Magnetization steps of spins 1/2 on an 11-site fragment of the kagome lattice

All 11 sites have spin s = 1/2. H = Σ J Sᵢ·Sⱼ over 14 bonds:
J = 1 on 1–2, 1–3, 2–3, 3–5, 4–5, 4–6, 5–6, 6–7, 6–8, 7–8, 8–9, 9–10, 9–11, 10–11
Bound the lowest energy E(S) of each total spin. With M the total Sᶻ, which M are provably the ground state's in H − hM?

Bounds on E(S) are rounded outwards (lower ones down, upper ones up), and the largest ε is rounded up. Gaps, steps and percentages come from the printed numbers.

The polarized state has E(11/2) = 14×0.25 = 3.5. A magnon Σ uᵢS⁻ᵢ lowers this by ε if εuᵢ = Σⱼ J sⱼ(uᵢ − uⱼ). Here Σⱼ J sⱼ is 1 on {1,2,4,7,10,11}, 1.5 on {3,5,8,9} and 2 on {6}, which leads to ε(ε − 3/2)⁴(ε³ − 3ε² + (7/4)ε − 1/8)(ε³ − 5ε² + (27/4)ε − 11/8) = 0. The largest ε is the top root of ε³ − 5ε² + (27/4)ε − 11/8, just under 2.6426. Magnons are bosons whose hard cores and SᶻSᶻ repulsion (J > 0) only raise the energy, so E(11/2 − k) ≥ 3.5 − 2.6426k, and ε is the saturation field.

For S = 5/2, split H − 1.3M into solvable pieces, whose minima add up to a lower bound. S(A) sums the spins on the sites A, and a ⊗ b → c gives the sizes of two spins and of their sum. M′ is a piece's own M:
  0.4 S₁·S₂ − 0.4M′ is least at 1/2 ⊗ 1/2 → 0: 0.4×(−0.75) − 0.4×0 = −0.3; likewise S₁₀·S₁₁
  0.4 S₃·S₅ − 0.4M′ is least at 1/2 ⊗ 1/2 → 0: 0.4×(−0.75) − 0.4×0 = −0.3; likewise S₈·S₉
  0.4 S₄·S₅ − 0.4M′ is least at 1/2 ⊗ 1/2 → 0: 0.4×(−0.75) − 0.4×0 = −0.3; likewise S₇·S₈
  0.4 S₃·S(1,2,5) is least at 1/2 ⊗ 3/2 → 1: 0.4×(−1.25) = −0.5; likewise S₉·S(8,10,11)
  0.2 S₅·S(3,6) is least at 1/2 ⊗ 1 → 1/2: 0.2×(−1) = −0.2; likewise S₈·S(6,9)
  0.2 S₆·S(4,7) − 0.3M′ is least at 1/2 ⊗ 1 → 1/2: 0.2×(−1) − 0.3×(1/2) = −0.35
  0.2 S₆·S(4,5,7,8) is least at 1/2 ⊗ 2 → 3/2: 0.2×(−1.5) = −0.3
  0.3 S(1,2,3)² − 0.9M′ is least at spin 1/2: 0.3×0.75 − 0.9×(1/2) = −0.225; likewise S(9,10,11)²
  0.3 S(4,5,6)² − 0.5M′ is least at spin 1/2: 0.3×0.75 − 0.5×(1/2) = −0.025; likewise S(6,7,8)²
Bonds in several pieces get their full J: 0.6 + 0.4 = 1 on 1–2, 1–3, 4–5; 2×0.4 + 0.2 = 1 on 3–5; 0.6 + 2×0.2 = 1 on 4–6, 5–6 (and bonds equivalent by symmetry). The pieces' fields total 0.9 + 0.4 = 1.3 on 1, 2, 3, 9, 10, 11; 0.5 + 0.4 + 0.3 = 1.2 on 4, 7; 0.5 + 2×0.4 = 1.3 on 5, 8; 2×0.5 + 0.3 = 1.3 on 6. The field missing on single spins costs at most 2×0.1×(1/2) = 0.1. Subtract the squares' s(s+1) terms, 2.7. The sum is −2×0.3 − 2×0.3 − 2×0.3 − 2×0.5 − 2×0.2 − 0.35 − 0.3 − 2×0.225 − 2×0.025 − 0.1 − 2.7 = −7.15, so at M = S, E(S) ≥ −7.15 + 1.3S.

A moment bound minimizes ⟨H⟩ requiring only ⟨O†O⟩ ≥ 0 for spin polynomials O of a given degree (at degree 3, scalars and vectors on connected sites), and that S² acts as S(S+1) in the moments used. From degree 2 it also uses two facts about a sector's lowest state: ⟨[H, Sᵢ·Sⱼ×Sₖ]⟩ = 0, and ⟨[O, [H, O]]⟩ ≥ 0 for O = Σ c Sᵢ·Sⱼ. At S = 5/2 the sizes are 21 (<0.1 s), 277 (0.2 s) and 461 (0.3 s) moments. Certified bounds on E(S), with the pieces retuned for each S:
S | multiplets | magnons ≥ | pieces ≥ | degree 1 ≥ | degree 2 ≥ | degree 3 ≥ | trial ≤
9/2 | 10 | 0.857 | 0.625 | −3.412 | 0.857 | 0.857 | 0.858
7/2 | 44 | −1.786 | −1.883 | −4.797 | −1.265 | −1.222 | −1.215
5/2 | 110 | −4.428 | −3.891 | −5.453 | −3.018 | −3.001 | −2.997
3/2 | 165 | −7.071 | −4.500 | −5.857 | −3.708 | −3.640 | −3.617
1/2 | 132 | −9.713 | −4.500 | −6.001 | −4.178 | −4.174 | −4.173

Relative to the spectrum's width, about 3.5 + 4.173 = 7.673, the worst gaps to the trial energies are 72% for magnons (at S = 1/2), 12% for pieces (at S = 5/2), 56% for degree 1 (at S = 9/2), 1.2% for degree 2 (at S = 3/2) and 0.30% for degree 3 (at S = 3/2).

M = S is lowest wherever its trial energy − hS is below the lower bound − hS′ of every other spin S′. That proves these steps below saturation:
  M = 1/2 between h = 0 and −3.64 + 4.173 = 0.533
  M = 3/2 between h = −3.617 + 4.174 = 0.557 and −3.001 + 3.617 = 0.616
  M = 5/2 between h = −2.997 + 3.64 = 0.643 and −1.222 + 2.997 = 1.775
  M = 7/2 between h = −1.215 + 3.001 = 1.786 and 0.857 + 1.215 = 2.072
  M = 9/2 between h = 0.858 + 1.222 = 2.08 and 3.5 − 0.858 = 2.642
The widest of these, at 5/11 of the full M, spans 43% of the saturation field.